Twelve spin-polarized fermions on Haldane's sphere at 2l = 26 with Gaussian repulsion in the n = 1 level

N = 12 spin-polarized fermions share the 27 orbitals of one Landau level on a sphere, a finite shell with l = 13. That is the value 2l = (5/2) N − 4 of Jain's ν = 2/5 state. With n_m the number of pairs of angular momentum 2l − m (m odd), and Haldane's pseudopotentials V_m as coefficients,
H = 0.135 n₁ + 0.071 n₃ + 0.022 n₅ + 0.005 n₇ + 0.001 n₉.
These are the rounded values for exp(−r²/2) in the n = 1 Landau level, with r the chord in magnetic lengths ℓ and radius √12. There is no neutralizing background. Bound the ground-state energy E.

Bounds are rounded outwards (lower ones down, upper ones up), and the certificate's constant down. Gaps come from the printed numbers, and the shares of the excess are rounded to sum to 100%.

The 13 numbers n_m ≥ 0 sum to 66. Spread evenly over the pair states they give 2.143, the mean energy of all 1.7×10⁷ states. The occupations 110000000111111110000000011 of the L_z orbitals give E ≤ 1.691. An unrestricted determinant (0.1 s) gives E ≤ 1.661. The best vector in 332,578 occupation states (70 s) gives E ≤ 1.580. Gaps to the best upper bound are given as shares of the 0.563 gained below that mean.

Minimizing ⟨H⟩ over mean n_m, under conditions that every state obeys, bounds E from below. The rank-k density multipole has the square G_k = 12 + 2 Σ R_k(m) n_m ≥ 0, where the 6j symbol in R_k(m) = 27(−1)^m{13 13 26−m; 13 13 k} makes it a polynomial in x = (26 − m)(27 − m)/364 − 1: R₁ = x, R₂ = (1092 x² + 3 x − 364)/725.
With G₁ alone, the minimum 0.154 has n₇ = 822/37 and n₉ ≈ 43.78, where R₁ ≈ 0.044, −0.159 and G₁ = 0. Dually, with rounded multipliers, every V_m ≥ 0.0041 + 0.0197 R₁, and Σ R_k n_m ≥ −6, so E ≥ 66·0.0041 − 6·0.0197 ≥ 0.152.
With G₁ and G₂ alone, the minimum 0.815 has n₅ ≈ 33.17, n₇ ≈ 17.06 and n₂₅ ≈ 15.77, where R₂ ≈ −0.392, −0.499, 0.984 and G₁ = G₂ = 0. Dually, again with rounded multipliers, every V_m ≥ 0.0209 + 0.0578 R₁ + 0.0371 R₂, so E ≥ 66·0.0209 − 6·0.0949 ≥ 0.810.
With G₁, …, G₃ alone, the minimum 1.355 has n₁ ≈ 4.50, n₅ ≈ 34.01, n₁₅ ≈ 17.39 and n₁₇ ≈ 10.11, where R₃ ≈ 0.049, −0.364, 0.314, 0.068 and G₁ = G₂ = G₃ = 0.
With G₁, …, G₄ alone, the minimum 1.361 has n₁ ≈ 5.14, n₅ ≈ 29.04, n₇ ≈ 5.90, n₁₅ ≈ 12.11 and n₁₇ ≈ 13.81, where R₄ ≈ −0.256, 0.111, 0.370, −0.430, −0.354 and G₁ = G₂ = G₃ = G₄ = 0.
Each row gives the bound, and the multipole that its minimum violates most, both from unrounded n_m.
conditions | E ≥ | gap | worst multipole | time
G_k, k ≤ 1 | 0.154 | 253% | G₂ = −51 | <1 ms
G_k, k ≤ 2 | 0.815 | 136% | G₃ = −45 | <1 ms
G_k, k ≤ 3 | 1.355 | 40% | G₇ = −18 | <1 ms
G_k, k ≤ 4 | 1.361 | 39% | G₇ = −15 | 1 ms
G_k, k ≤ 5 | 1.361 | 39% | G₇ = −15 | 1 ms
G_k, k ≤ 6 | 1.361 | 39% | G₇ = −15 | 2 ms
G_k, k ≤ 8 | 1.386 | 34% | G₁₄ = −14 | 2 ms
G_k, k ≤ 10 | 1.391 | 34% | G₁₄ = −5.9 | 5 ms
G_k, k ≤ 12 | 1.391 | 34% | G₁₄ = −5.9 | 6 ms
G_k, k ≤ 16 | 1.402 | 32% | all ≥ 0 | 9 ms
Onsager's choice, subtracting the potential's own multipole expansion, gives 1.314 (gap 47%).

A rounded certificate for the full linear program subtracts
0.04387 G₁ + 0.03551 G₂ + 0.01335 G₃ + 0.00318 G₆ + 0.00343 G₇ + 0.00126 G₈ + 0.00055 G₁₃ + 0.00216 G₁₄ + 0.00228 G₁₅ + 0.00122 G₁₆
from H, leaving the constant −1.28172 and pair energies ≥ 0.04065. So E ≥ 66·0.04065 − 1.28172 ≥ 1.401. The best trial state's excess of 0.179 over that sits, by unrounded values, in G₃ (22%), G₂ (16%), G₆ (16%), G₇ (15%), G₁₄ (7%) and G₁₅ (6%), with the other 18% in smaller terms. The unrounded certificate, which isn't printed, proves the stronger 1.402.

For cubic O, O†O + OO† has no three-body part, so it constrains the n_m too. Its positivity for O = a†a†a† (T1: 35 blocks up to 5×5, 60 ms) gives 1.454 (gap 22%). Adding O = a†a†a (T2: 39 blocks up to 13×13, 0.2 s) gives 1.526 (gap 9.6%). In all, 1.526 ≤ E ≤ 1.580, with the lower bound from the run with T2, whose own certificate isn't printed.

The mean n_m for m ≤ 19 at each optimum, and the structure factor from all the unrounded n_m (uncertified):
m | x | spread evenly | linear program | + T1, T2 | best trial
1 | 0.79 | 9.59 | 6.12 | 5.75 | 5.49
3 | 0.52 | 8.84 | 0.17 | 5.39 | 7.47
5 | 0.27 | 8.09 | 24.10 | 14.30 | 11.61
7 | 0.04 | 7.33 | 5.62 | 9.30 | 9.12
9 | −0.16 | 6.58 | 6.48 | 6.14 | 6.89
11 | −0.34 | 5.83 | 2.33 | 4.67 | 5.45
13 | −0.50 | 5.08 | 0.81 | 4.18 | 4.46
15 | −0.64 | 4.32 | 6.86 | 4.21 | 3.99
17 | −0.75 | 3.57 | 5.46 | 4.18 | 3.73
19 | −0.85 | 2.82 | 6.76 | 3.58 | 3.23
G_k/12 for k = 1, …, 12, linear program: 0, 0, 0, 0.97, 2.66, 0, 0, 0, 0.52, 1.85, 1.86, 1.16.
+ T1, T2: 0.00, 0.05, 0.17, 1.17, 1.43, 0.56, 0.41, 0.50, 0.83, 1.03, 0.98, 0.78.
Best trial: 0.02, 0.07, 0.24, 1.11, 1.11, 0.73, 0.66, 0.66, 0.77, 0.84, 0.78, 0.67.

Adding ⟨H⟩ ≤ 1.58 and extremizing each quantity proves that every ground state has 2.79 ≤ ⟨n₁⟩ ≤ 7.92, 2.42 ≤ ⟨n₃⟩ ≤ 13.38, 2.66 ≤ ⟨G₅⟩ ≤ 25.97 and G₁ ≤ 1.27. As L(L + 1) = 182 G₁, its angular momentum is L ≤ 14, out of a possible 90.